The best shape of cluster for the attractive Hubbard model on the square-kagome lattice at n = 13/12

Spin-½ electrons move on an infinite two-dimensional lattice with sites A, B, C, D, E and F in each cell. Each cell's bonds, with the far end's cell offset in brackets, are of two types:
  α: A–B, A–C, B–D, C–D
  β: A–E, A–F, B–E, C–F, E–C(1,0), E–D(1,0), F–B(0,1), F–D(0,1)
Each site has four bonds.

  H = −Σ_bonds t T_ij + Σ_sites U d_i,

with T_ij = Σ_σ (c†_iσ c_jσ + h.c.), n_i = n_i↑ + n_i↓ and d_i = n_i↑ n_i↓. Here t = 1 and U = −2. There are n = 13/12 electrons per site, or 13/2 per cell, and e is the ground-state energy per site.

Which of these clusters of four sites gives the highest lower bound on e? Sites are named by position, so B10 is site B of cell (1,0).
  (a) A00 B00 F00 B01
  (b) E00 A10 C10 E10
  (c) A00 B00 D00 F00
  (d) A00 B00 E00 C10
  (e) A00 B00 E00 F00
  (f) A00 B00 C00 E00

Bounds are rounded outwards (lower ones down, upper ones up). Gaps come from the printed numbers.

Averaging a ground state over the lattice's symmetries keeps its energy and gives equivalent terms equal means. The equivalent sites are A ~ B ~ C ~ D and E ~ F. So if a cluster operator h has the same total coefficient, for each type of term, as one cell of H − μ Σ n_i, then 6e − 6.5μ = ⟨h⟩, which is at least the lowest level λ of h over all sectors of particle number and Sᶻ. Each bound has its own best μ, and a cluster's means refer to a mixture of the lowest states of h with the right density. A cell has four α bonds and eight β bonds, so with the sites numbered as listed, equal weights are:
cluster | bonds | shape | weight of a bond (α, β) | of a site (A, E)
(a) | α 12, β 13 34 | path | 4, 4 | 4/3, 2
(b) | α 23, β 13 24 | path | 4, 4 | 2, 1
(c) | α 12 23, β 14 | path | 2, 8 | 4/3, 2
(d) | α 12, β 13 23 34 | triangle, one dangling site | 4, 8/3 | 4/3, 2
(e) | α 12, β 13 14 23 | triangle, one dangling site | 4, 8/3 | 2, 1
(f) | α 12 13, β 14 24 | triangle, one dangling site | 2, 4 | 4/3, 2

Upper bounds come from trial states. Uncorrelated sites, filled at random so as to minimize just the on-site terms, have energy −13/12. A BCS state (on-site pair amplitudes up to 0.12) gives e ≤ −2.2977. Separate strips holding 11/12 of the bonds, in matrix-product states of bond dimension 120, give e ≤ −2.2624. A gap is the distance from a lower bound to −2.2977, relative to the energy −13/12 + 2.2977 ≈ 1.2144 gained over the uncorrelated sites.

Each bound is at its best μ. N lists the particle numbers in one optimal mixture, with uncertified probabilities.
cluster | equal weights | optimized weights | gap | N | seconds
(a) | −3.4913 | −3.3789 | 89% | 4 (0.833), 5 (0.024), 6 (0.143) | 0.1
(b) | −3.5138 | −3.5138 | 100% | 4 (0.96), 6 (0.04) | <0.1
(c) | −3.9474 | −3.5789 | 106% | 2 (0.025), 3 (0.105), 4 (0.423), 5 (0.373), 6 (0.074) | 0.1
(d) | −3.0566 | −2.6141 | 26% | 4 (0.76), 5 (0.23), 6 (0.01) | 0.1
(e) | −2.9151 | −2.6052 | 25% | 4 (0.693), 5 (0.144), 6 (0.163) | 0.1
(f) | −3.0571 | −2.6179 | 26% | 4 (0.68), 5 (0.21), 6 (0.11) | 0.1

Cluster (e) is best either way. Here a cluster with more bonds always gives the better optimized bound. Reweighting helps (d) most, by 0.4425.

The weights of (c), at μ = −0.44, round to
  h = −4 T_12 − 8 T_14 − 8.29 d_1 + 0.29 d_2 − 4 d_4 + 1.63 n_1 + 0.13 n_2 + 0.88 n_4.
With 0, 1, 2, … electrons the lowest levels are about 0.00, −7.78, −18.616, −18.616, −18.616, −18.614, −18.611, −11.62, −6.72. The proved minimum gives e ≥ [−18.6157 − 0.44 × 6.5]/6 ≥ −3.5793. A separate certificate, not shown, has less rounded coefficients, and its own minimum over all particle numbers gives −3.5789.

The weights of (d), at μ = 0.65, round to
  h = −4 T_12 − 7.72(T_13 + T_23)/2 − 0.28 T_34 − 8.08(d_1 + d_2)/2 + 0.08 d_4 − 4 d_3 − 2.52(n_1 + n_2)/2 − 0.08 n_4 − 1.3 n_3.
The levels are about 0.00, −9.09, −19.68, −19.80, −19.909, −19.910, −19.908, −19.84, −19.80. The proved minimum gives e ≥ [−19.9096 + 0.65 × 6.5]/6 = −2.6141.

For (e), at μ = 0.59, h is the sum over rows of the coefficient times the average of the operators.
operators | equal share | mean at equal shares (uncertified) | optimized coefficient, rounded
T_ij on β bonds, total −8:
  T_13 | 1/3 | 0.76 | −4.01
  T_14 | 1/3 | 1.41 | −0.44
  T_23 | 1/3 | 1.07 | −3.55
d_i on A, B, C and D, total −8:
  d_1 | 1/2 | 0.27 | −6.56
  d_2 | 1/2 | 0.40 | −1.44
d_i on E and F, total −4:
  d_3 | 1/2 | 0.23 | −4.17
  d_4 | 1/2 | 0.59 | 0.17
n_i on A, B, C and D, total −2.36:
  n_1 | 1/2 | 0.97 | 0.03
  n_2 | 1/2 | 1.17 | −2.39
n_i on E and F, total −1.18:
  n_3 | 1/2 | 0.73 | −1.1
  n_4 | 1/2 | 1.50 | −0.08
The terms that leave no choice add −4 T_12.
The levels are about 0.00, −8.92, −19.27, −19.41, −19.462, −19.470, −19.479, −19.24, −19.08. The proved minimum gives e ≥ [−19.4790 + 0.59 × 6.5]/6 ≥ −2.6074. A separate certificate with less rounded coefficients gives −2.6052. Equal weights let ⟨n_4⟩ exceed ⟨n_3⟩ by 0.77, and the optimum brings both to about 1.22.

The gap 0.3075 of (e) splits among the terms of H by the difference of their uncertified means:
term | coefficient per site | mean in the bound | in the best trial state | part of the gap
T_ij on α bonds | −2/3 | 1.1759 | 0.8297 | 0.2308
T_ij on β bonds | −4/3 | 0.7665 | 0.8532 | −0.1156
d_i on A, B, C and D | −4/3 | 0.3508 | 0.3267 | 0.0321
d_i on E and F | −2/3 | 0.4971 | 0.2571 | 0.1600
These approximate parts add up to 0.3073.

Two shapes can share H, each adding its own λ. Pairing (e) with (f) gives −2.6002 and with (d) −2.6044, and pairing it with (a), (b) or (c) gains nothing at this precision.

Result: −2.6002 ≤ e ≤ −2.2977, a gap of 25%. The lower bound comes from pairing (e) with (f), by a separate certificate that is not shown.

With U tripled, the optimized bounds become (a) −4.8335, (b) −4.9959, (c) −5.0420, (d) −4.3247, (e) −4.3044 and (f) −4.3319, so the lead is unchanged.